Two-electron density-matrix bounds for fulminic acid (HCNO), (14e, 12o)

The model geometry is linear, with these bond lengths in Å: C–N 1.16; N–O 1.19; C–H 1.07. H is the Coulomb Hamiltonian of 14 electrons in the 12 natural orbitals of a ¹A₁ CASSCF/cc-pVDZ solution, with 4 inner orbitals (4 a₁) kept full. This finite model is defined by its integrals in double precision, and its lower bounds say nothing about the continuum.

Orbitals (C2v labels; main atomic weights):
1 (a₁): σ(C–N); N 2s 43%, C 2s 23%, C 2p 11%
2 (a₁): σ(C–H); H 1s 37%, C 2p 34%
3 (b₁), 4 (b₂): π(N–O); O 2p 59%, N 2p 38%
5 (a₁): σ(N–O); O 2p 47%, N 2p 39%
6 (b₁), 7 (b₂): mixed π; C 2p 52%, O 2p 26%
8 (b₁), 9 (b₂): π*(C–N, N–O); C 2p 45%, N 2p 40%
10 (a₁): σ*(C–N, N–O); N 2s 37%, O 2p 27%, C 2s 14%
11 (a₁): σ*(C–N, C–H); C 2s 35%, H 1s 33%
12 (a₁): σ*(C–N, C–H); C 2p 41%, H 1s 20%, N 2p 19%

The determinant Φ with occupations |222222200000⟩ lies at −167.6375 hartree. E is H's lowest singlet eigenvalue, in millihartree (mEh) from there, and −E will be called the correlation energy. How closely does each positivity condition bound E, and what does it forbid?

Energy bounds are rounded outwards (lower ones down, upper ones up). The gaps and percentages that follow come from the printed numbers, and are rounded down where marked ≥.

⟨H⟩ is linear in the one- and two-electron density matrices (the moments), so its minimum under conditions that every state obeys is a lower bound, here certified in interval arithmetic. The minimizing moments are called the optimum. With annihilators a, occupations n = a†a and their total N, ⟨B†B⟩ ≥ 0 for any linear combination B of monomials aa (D), a†a† (Q) or a†a (G). For aaa (T1) or a†aa (T2), the three-electron terms cancel in ⟨B†B + BB†⟩ ≥ 0. The moments are spin-invariant, and obey the sum rules ⟨X(N − 14)⟩ = ⟨XS_z⟩ = 0 for X = 1 or a†a. So the 14 electrons form 28 singlet and 63 triplet pairs, and the 10 holes 15 and 30. The 1,599 distinct moments fill blocks of these sizes.
operators | A₁ | A₂ | B₁ | B₂
D, Q, spin 0 | 33 | 9 | 18 | 18
D, Q, spin 1 | 21 | 9 | 18 | 18
G, spin 0 | 54 | 18 | 36 | 36
G, spin 1 | 54 | 18 | 36 | 36
T1, spin 1/2 | 178 | 108 | 143 | 143
T1, spin 3/2 | 56 | 54 | 55 | 55
T2, spin 1/2 | 540 | 324 | 432 | 432
T2, spin 3/2 | 234 | 162 | 198 | 198

H couples Φ by V = 229 mEh to a function with occupations |222221111000⟩ that lies Δ = 1070 above it, so those two alone reach about Δ/2 − √(V² + Δ²/4) = −47. Full CI (43,194 ¹A₁ functions) gives a state Ψ with the leading weights |222222200000⟩ 0.889, |222221111000⟩ 0.021, |222220220000⟩ 0.013, |222222002000⟩ 0.013, |221122211000⟩ 0.0049, |221212210100⟩ 0.0034 and occupations 1.985, 1.979, 1.978, 1.978, 1.970, 1.937, 1.937, 0.084, 0.084, 0.034, 0.022, 0.012. Ψ proves E ≤ −215.631 and is numerically exact, so a lower bound's gap to that is its own slack. Among cheaper upper bounds, CISD (205 functions) gives −191, CISDT (1,448 functions) gives −200.0 and CISDTQ (6,430 functions) gives −214.29.

In the ladder, Pauli caps each spin orbital at one electron. An eigenvalue is the least value of a condition's mean square over B with coefficients of norm 1, and the last column has those below −10⁻⁵ of the next two conditions, at each optimum.
conditions | E ≥ | gap | gap over −E | seconds | eigenvalues
D | −19539 | 19323.369 | 8961% | 1.6 | Q −5.9, G −42
D+Pauli | −14284 | 14068.369 | 6524% | 1.3 | Q −1.0, G −11
DQ | −2943 | 2727.369 | 1265% | 1.3 | G −3.4, T1 −0.49
DG | −285.9 | 70.269 | 33% | 1.6 | Q −0.081, T1 −0.078
DQG | −251.5 | 35.869 | 17% | 2.2 | T1 −0.0090, T2 −0.012
DQG+T1 | −236.9 | 21.269 | 9.9% | 7.4 | T2 −0.0089
DQG+T2 | −217.600 | 1.969 | 0.91% | 51 | –
DQG+T1+T2 | −217.600 | 1.969 | 0.91% | 49 | –

D alone lets orbital 1 [σ(C–N)] hold 6.01 electrons, and Pauli closes 27% of the D gap.

The D+Pauli optimum violates Q, for example on orbital 5 [σ(N–O)]. For B = a†₅↑a†₅↓, B†B = (1−n₅↑)(1−n₅↓) = 1 − n₅↑ − n₅↓ + n₅↑n₅↓ has the mean 0.005 in Ψ, but −0.930 in that optimum. In all, Q closes 81% of the D+Pauli gap. Imposing this inequality alone gives E ≥ −14242, or 0.4% of the gain from Q.

The DQ optimum violates G, for example on orbitals 7 [mixed π] and 9 [π*(C–N, N–O)]. For B = a†₇↑a₉↑, B†B = (1−n₇↑)n₉↑ = n₉↑ − n₇↑n₉↑ has the mean 0.029 in Ψ, but −0.356 in that optimum. In all, G closes 99% of the DQ gap. Imposing this inequality alone gains next to nothing. All of G on these 2 orbitals gives E ≥ −2939, or 0.1% of the gain from G.

The DG optimum violates Q, for example on orbitals 3 [π(N–O)], 6 [mixed π] and 8 [π*(C–N, N–O)]. Take B₁ = a†₈↑a†₈↓, B₂ = a†₆↑a†₆↓ and B₃ = a†₃↑a†₃↓.
rounded mean of | Ψ | DG
B₁†B₁ = (1−n₈↑)(1−n₈↓) = 1 − n₈↑ − n₈↓ + n₈↑n₈↓ | 0.936 | 0.930
B₂†B₂ = (1−n₆↑)(1−n₆↓) = 1 − n₆↑ − n₆↓ + n₆↑n₆↓ | 0.016 | 0.022
B₃†B₃ = (1−n₃↑)(1−n₃↓) = 1 − n₃↑ − n₃↓ + n₃↑n₃↓ | 0.003 | 0.005
B₁†B₂ = a₈↓a₈↑a†₆↑a†₆↓ = a†₆↑a†₆↓a₈↓a₈↑ | −0.117 | −0.146
B₁†B₃ = a₈↓a₈↑a†₃↑a†₃↓ = a†₃↑a†₃↓a₈↓a₈↑ | −0.050 | −0.097
B₂†B₃ = a₆↓a₆↑a†₃↑a†₃↓ = a†₃↑a†₃↓a₆↓a₆↑ | 0.006 | −0.010
For B = B₁ + 3B₂ + 3B₃, the last column gives ⟨B†B⟩ = 0.930 + 9×0.022 + 9×0.005 − 6×0.146 − 6×0.097 − 18×0.010 = −0.465, against 0.213 in Ψ. In all, Q closes 49% of the DG gap. Imposing this 3×3 block alone gives E ≥ −285.3, or 1.7% of the gain from Q. All of Q on these 3 orbitals gives E ≥ −284.6, or 3.8% of that gain.

The DQG optimum violates T1, for example on orbitals 1 [σ(C–N)], 5 [σ(N–O)], 10 [σ*(C–N, N–O)] and 11, 12 [σ*(C–N, C–H)]. Take B₁ = a₁₂↑a₁₀↑a₁↑, B₂ = a₁₂↑a₁₀↑a₅↑ and B₃ = a₁₁↑a₁₀↑a₅↑ (braces are anticommutators).
rounded mean of | Ψ | DQG
{B₁†, B₁} = n₁↑n₁₀↑n₁₂↑ + (1−n₁↑)(1−n₁₀↑)(1−n₁₂↑) = 1 − n₁↑ − n₁₀↑ − n₁₂↑ + n₁↑n₁₀↑ + n₁↑n₁₂↑ + n₁₀↑n₁₂↑ | 0.0025 | 0.0027
{B₂†, B₂} = n₅↑n₁₀↑n₁₂↑ + (1−n₅↑)(1−n₁₀↑)(1−n₁₂↑) | 0.0040 | 0.0014
{B₃†, B₃} = n₅↑n₁₀↑n₁₁↑ + (1−n₅↑)(1−n₁₀↑)(1−n₁₁↑) | 0.0024 | 0.0012
{B₁†, B₂} = [n₁₀↑n₁₂↑ − (1−n₁₀↑)(1−n₁₂↑)]a†₁↑a₅↑ = −(1 − n₁₀↑ − n₁₂↑)a†₁↑a₅↑ | 0.0000 | −0.0009
{B₁†, B₃} = [n₁₀↑ + (1−n₁₀↑)]a†₁↑a†₁₂↑a₁₁↑a₅↑ = a†₁↑a†₁₂↑a₁₁↑a₅↑ | 0.0009 | 0.0013
{B₂†, B₃} = [n₅↑n₁₀↑ − (1−n₅↑)(1−n₁₀↑)]a†₁₂↑a₁₁↑ = −(1 − n₅↑ − n₁₀↑)a†₁₂↑a₁₁↑ | 0.0019 | 0.0016
For B = B₁ + B₂ − B₃, the last column gives ⟨B†B + BB†⟩ = 0.0027 + 0.0014 + 0.0012 − 2×0.0009 − 2×0.0013 − 2×0.0016 = −0.0023, against 0.0033 in Ψ. In all, T1 closes 41% of the DQG gap. Imposing this 3×3 block alone gains next to nothing. All of T1 on these 5 orbitals gives E ≥ −250.8, or 4.8% of the gain from T1.

The DQG optimum violates T2, for example on orbitals 2 [σ(C–H)], 6 [mixed π], 8 [π*(C–N, N–O)] and 11 [σ*(C–N, C–H)]. Take B₁ = a†₆↓a₈↓a₂↑ and B₂ = a†₂↓a₁₁↓a₂↑.
rounded mean of | Ψ | DQG
{B₁†, B₁} = n₂↑(1−n₆↓)n₈↓ + (1−n₂↑)n₆↓(1−n₈↓) = n₆↓ − n₂↑n₆↓ + n₂↑n₈↓ − n₆↓n₈↓ | 0.0372 | 0.0390
{B₂†, B₂} = n₂↑(1−n₂↓)n₁₁↓ + (1−n₂↑)n₂↓(1−n₁₁↓) | 0.0032 | 0.0000
{B₁†, B₂} = −[n₂↑ + (1−n₂↑)]a†₂↓a†₈↓a₁₁↓a₆↓ = −a†₂↓a†₈↓a₁₁↓a₆↓ | −0.0042 | −0.0063
In the last column B₂ has a mean square of about zero, which by Cauchy–Schwarz leaves no room for such a cross term. For B = B₁ + 4B₂, ⟨B†B + BB†⟩ = 0.0390 + 16×0.0000 − 8×0.0063 = −0.0114, against 0.0548 in Ψ. In all, T2 closes 95% of the DQG gap. Imposing this 2×2 block alone gains next to nothing. All of T2 on these 4 orbitals gives E ≥ −251.2, or 0.9% of the gain from T2.

The DQG+T1 optimum violates T2, for example on orbitals 3, 4 [π(N–O)], 6, 7 [mixed π] and 8, 9 [π*(C–N, N–O)]. Take B₁ = a†₈↓a₇↑a₄↑, B₂ = a†₆↓a₉↑a₄↑, B₃ = a†₆↓a₉↑a₇↑ and B₄ = a†₃↓a₉↑a₄↑.
rounded mean of | Ψ | DQG+T1
{B₁†, B₁} = n₄↑n₇↑(1−n₈↓) + (1−n₄↑)(1−n₇↑)n₈↓ = n₈↓ + n₄↑n₇↑ − n₄↑n₈↓ − n₇↑n₈↓ | 0.92721 | 0.92200
{B₂†, B₂} = n₄↑(1−n₆↓)n₉↑ + (1−n₄↑)n₆↓(1−n₉↑) | 0.00937 | 0.01000
{B₃†, B₃} = (1−n₆↓)n₇↑n₉↑ + n₆↓(1−n₇↑)(1−n₉↑) | 0.00236 | 0.00313
{B₄†, B₄} = (1−n₃↓)n₄↑n₉↑ + n₃↓(1−n₄↑)(1−n₉↑) | 0.00141 | 0.00308
{B₁†, B₂} = −[n₄↑ + (1−n₄↑)]a†₆↓a†₇↑a₉↑a₈↓ = −a†₆↓a†₇↑a₉↑a₈↓ | −0.08191 | −0.09264
{B₁†, B₃} = −[n₇↑ + (1−n₇↑)]a†₄↑a†₆↓a₉↑a₈↓ = −a†₄↑a†₆↓a₉↑a₈↓ | −0.00132 | −0.00018
{B₁†, B₄} = −[n₄↑ + (1−n₄↑)]a†₃↓a†₇↑a₉↑a₈↓ = −a†₃↓a†₇↑a₉↑a₈↓ | 0.00132 | 0.00018
{B₂†, B₃} = [(1−n₆↓)n₉↑ − n₆↓(1−n₉↑)]a†₄↑a₇↑ = −(n₆↓ − n₉↑)a†₄↑a₇↑ | 0.00072 | 0.00101
{B₂†, B₄} = −[n₄↑n₉↑ − (1−n₄↑)(1−n₉↑)]a†₃↓a₆↓ = (1 − n₄↑ − n₉↑)a†₃↓a₆↓ | −0.00018 | −0.00068
{B₃†, B₄} = [n₉↑ + (1−n₉↑)]a†₃↓a†₇↑a₆↓a₄↑ = a†₃↓a†₇↑a₆↓a₄↑ | −0.00045 | 0.00264
For B = B₁ + 9B₂ − 7B₃ + 7B₄, the last column gives ⟨B†B + BB†⟩ = 0.92200 + 81×0.01000 + 49×0.00313 + 49×0.00308 − 18×0.09264 + 14×0.00018 + 14×0.00018 − 126×0.00101 − 126×0.00068 − 98×0.00264 = −0.09785, against 0.36419 in Ψ. In all, T2 closes 91% of the DQG+T1 gap. Imposing this 4×4 block alone gains next to nothing. All of T2 on these 6 orbitals gives E ≥ −236.1, or 4.1% of the gain from T2.

The optima's moments, here and above, are uncertified. In this selection, n with no arrow counts both spins, and S is an orbital's spin.
rounded mean of | Ψ | DQG+T1+T2 | DQG+T1 | DQG | DQ
n₁ | 1.985 | 1.985 | 1.983 | 1.980 | 1.742
n₂ | 1.979 | 1.979 | 1.977 | 1.973 | 1.097
n₃, n₄ | 1.978 | 1.977 | 1.971 | 1.970 | 1.465
n₅ | 1.970 | 1.969 | 1.968 | 1.966 | 1.385
n₆, n₇ | 1.937 | 1.935 | 1.925 | 1.922 | 1.133
n₈, n₉ | 0.084 | 0.087 | 0.097 | 0.101 | 0.951
n₁₀ | 0.034 | 0.036 | 0.045 | 0.046 | 1.011
n₁₁ | 0.022 | 0.023 | 0.029 | 0.031 | 0.923
n₁₂ | 0.012 | 0.012 | 0.013 | 0.015 | 0.743
a†₈↑a†₈↓a₆↓a₆↑ | −0.117 | −0.118 | −0.124 | −0.127 | −0.182
a†₁₁↑a†₁₁↓a₂↓a₂↑ | −0.053 | −0.053 | −0.056 | −0.056 | −0.092
a†₈↑a†₈↓a₃↓a₃↑ | −0.050 | −0.051 | −0.063 | −0.060 | −0.030
S₆·S₈ | −0.018 | −0.017 | −0.018 | −0.019 | 0.590
S₃·S₈ | −0.009 | −0.009 | −0.008 | −0.008 | 0.074

So −217.600 ≤ E ≤ −215.631. CISD provably holds at least 191/251.5 ≥ 75.9% of the correlation energy by DQG, and 191/217.600 ≥ 87.7% by DQG+T1+T2.